Bottom of the lowest band, from local energies, in a tetragonal lattice with space group P4̄2₁c

A particle in the infinite continuum has H = −∇² + V, where

V = −0.3 C₁ − 0.3 C₂ + 0.3 C₃
C₁ = cos x cos z + cos y cos z
C₂ = cos x sin 2z − cos y sin 2z
C₃ = sin x sin y sin 2z

The coordinates are the phases bᵢ·r of the cell's reciprocal basis, so ∇² = ∂x² + ∂y² + 0.25∂z², with energies in units of ħ²b₁²/2m. Reciprocal vectors G = (h, j, l) have integer entries, and |G|² = h² + j² + 0.25l². Bound the least energy E₀, which is measured from V's mean.

Bounds are rounded outwards (lower ones down, upper ones up). Percentages come from the printed numbers.

Term by term V ≥ −(0.3×2 + 0.3×2 + 0.3×1) = −1.5, and subdividing the cell proves V ≥ v = −0.62. To improve on E₀ ≥ −0.62, write H = (∇ + ∇S)†·(∇ + ∇S) + ε, with S real and periodic. Here ε = V + ∇²S − |∇S|² is the local energy of exp(−S). The first term is nonnegative and annihilates exp(−S), so min ε ≤ E₀ ≤ max ε (Barta).

Build S from C₁, C₂ and C₃. Each symmetrized wave C below has −∇²C = tC, so its coefficient in ∇Cᵢ·∇Cⱼ is that in CᵢCⱼ times (tᵢ + tⱼ − t)/2.

wave | t | size at most
C₁ | 1.25 | 2
C₂ | 2 | 2
C₃ | 3 | 1
C₄ = cos 2z | 1 | 1
C₅ = cos x cos y | 2 | 1
C₆ = cos x cos y cos 2z | 3 | 1
C₇ = cos 2x + cos 2y | 4 | 2
C₈ = cos 4z | 4 | 1
C₉ = cos 2x sin z − cos 2y sin z | 4.25 | 2
C₁₀ = sin 2x sin y − sin x sin 2y | 5 | 2
C₁₁ = cos 2x cos 2z + cos 2y cos 2z | 5 | 2
C₁₂ = sin 2x sin y sin z + sin x sin 2y sin z | 5.25 | 2
C₁₃ = cos x cos y cos 4z | 6 | 1
C₁₄ = cos 2x sin 3z − cos 2y sin 3z | 6.25 | 2
C₁₅ = sin 2x sin y sin 3z + sin x sin 2y sin 3z | 7.25 | 2
C₁₆ = cos 2x cos 2y | 8 | 1
C₁₇ = cos 2x cos 4z + cos 2y cos 4z | 8 | 2
C₁₈ = sin 2x sin y cos 4z − sin x sin 2y cos 4z | 9 | 2
C₁₉ = cos 2x cos 2y cos 4z | 12 | 1

C₁² = 1/2 + (1/2) C₄ + C₅ + C₆ + (1/4) C₇ + (1/4) C₁₁, so |∇C₁|² = 5/8 + (3/8) C₄ + (1/4) C₅ − (1/4) C₆ − (3/16) C₇ − (5/16) C₁₁
C₁C₂ = (1/4) C₉ + (1/4) C₁₄, so ∇C₁·∇C₂ = −(1/8) C₉ − (3/8) C₁₄
C₁C₃ = (1/4) C₁₂ + (1/4) C₁₅, so ∇C₁·∇C₃ = −(1/8) C₁₂ − (3/8) C₁₅
C₂² = 1/2 − C₅ + (1/4) C₇ − (1/2) C₈ + C₁₃ − (1/4) C₁₇, so |∇C₂|² = 1 − C₅ − C₁₃ + (1/2) C₁₇
C₂C₃ = (1/4) C₁₀ − (1/4) C₁₈, so ∇C₂·∇C₃ = (1/2) C₁₈
C₃² = 1/8 − (1/8) C₇ − (1/8) C₈ + (1/8) C₁₆ + (1/8) C₁₇ − (1/8) C₁₉, so |∇C₃|² = 3/8 − (1/8) C₇ − (1/8) C₈ − (1/8) C₁₆ − (1/8) C₁₇ + (3/8) C₁₉

For S = s₁C₁ + s₂C₂ + s₃C₃, ε has mean −0.625 s₁² − s₂² − 0.375 s₃², and its terms include C₁ times −0.3 − 1.25 s₁, C₂ times −0.3 − 2 s₂ and C₃ times 0.3 − 3 s₃.

The coefficients −0.24, −0.15 and 0.1 would make ∇²S cancel V. Taking just that, S = −0.24 C₁ − 0.15 C₂ + 0.1 C₃ gives
ε = −0.06225 − 0.0216 C₄ + 0.0081 C₅ + 0.0144 C₆ + 0.01205 C₇ + 0.00125 C₈ + 0.009 C₉ + 0.018 C₁₁ − 0.006 C₁₂ + 0.0225 C₁₃ + 0.027 C₁₄ − 0.018 C₁₅ + 0.00125 C₁₆ − 0.01 C₁₇ + 0.015 C₁₈ − 0.00375 C₁₉.
The waves add up to at most 0.30295 in size, so E₀ ≥ −0.3652.

Tuned for the true minimum, S = −0.21 C₁ − 0.13 C₂ + 0.092 C₃ gives
ε = −0.0476365 − 0.0375 C₁ − 0.04 C₂ + 0.024 C₃ − 0.0165375 C₄ + 0.005875 C₅ + 0.011025 C₆ + 0.00932675 C₇ + 0.001058 C₈ + 0.006825 C₉ + 0.01378125 C₁₁ − 0.00483 C₁₂ + 0.0169 C₁₃ + 0.020475 C₁₄ − 0.01449 C₁₅ + 0.001058 C₁₆ − 0.007392 C₁₇ + 0.01196 C₁₈ − 0.003174 C₁₉.
Subdivision proves −0.1315 ≤ ε ≤ 0.081 everywhere.

Since min ε is concave in S, it can be maximized numerically, and then proved by subdivision. The listed waves join S in order of their terms' sizes in the last ε above. The shortfall is measured from the upper end of −0.061248 ≤ E₀ ≤ −0.061247, which Ritz's method and a Schur complement give in 494 fully symmetric functions (the ground state is positive, so it has that symmetry).

waves in S | rounded coefficients of C₁, C₂, C₃ | E₀ ≥ | relative shortfall | time
C₁, C₂ and C₃ | −0.20, −0.13, 0.091 | −0.1275 | 108% | 0.2 s
+ C₁₄, C₁₅ | −0.21, −0.13, 0.096 | −0.1185 | 93% | 0.5 s
+ C₇, C₁₁, C₁₈ | −0.22, −0.14, 0.098 | −0.0982 | 60% | 2.8 s
+ C₄, C₆, C₉, C₁₃, C₁₇ | −0.23, −0.15, 0.098 | −0.0746 | 22% | 0.7 s
+ C₅, C₈, C₁₀, C₁₂, C₁₆, C₁₉ | −0.23, −0.15, 0.098 | −0.0692 | 13% | 0.8 s
+ 19 more from the previous row's ε | −0.24, −0.15, 0.099 | −0.0641 | 4.7% | 1.6 s

Second-order perturbation theory gives −0.3²×(1/2)/1.25 − 0.3²×(1/2)/2 − 0.3²×(1/8)/3 ≈ −0.06225, which is provably too low, by about 1.6% of |E₀|.

Scale V by λ, and compare the first row's bound and relative shortfall with those of the Schur complement on the 7 functions of least t, which lowers λV among the rest to a floor proved afresh for each λ. Barta's bounds use the unrounded coefficients.

λ | E₀ at most | floor of λV | rounded coefficients in S | Barta | Schur
0.25 | −0.003886640 | −0.155 | −0.059, −0.037, 0.025 | −0.00929 (139%) | −0.003886721 (0.0021%)
1 | −0.061247 | −0.62 | −0.20, −0.13, 0.091 | −0.1275 (108%) | −0.061332 (0.14%)
4 | −0.807 | −2.48 | −0.53, −0.35, 0.28 | −1.125 (39%) | −0.866 (7.3%)
16 | −5.98 | −9.92 | −1.2, −0.82, 0.78 | −6.67 (12%) | −8.69 (45%)

Barta's bound is the higher only at λ = 16.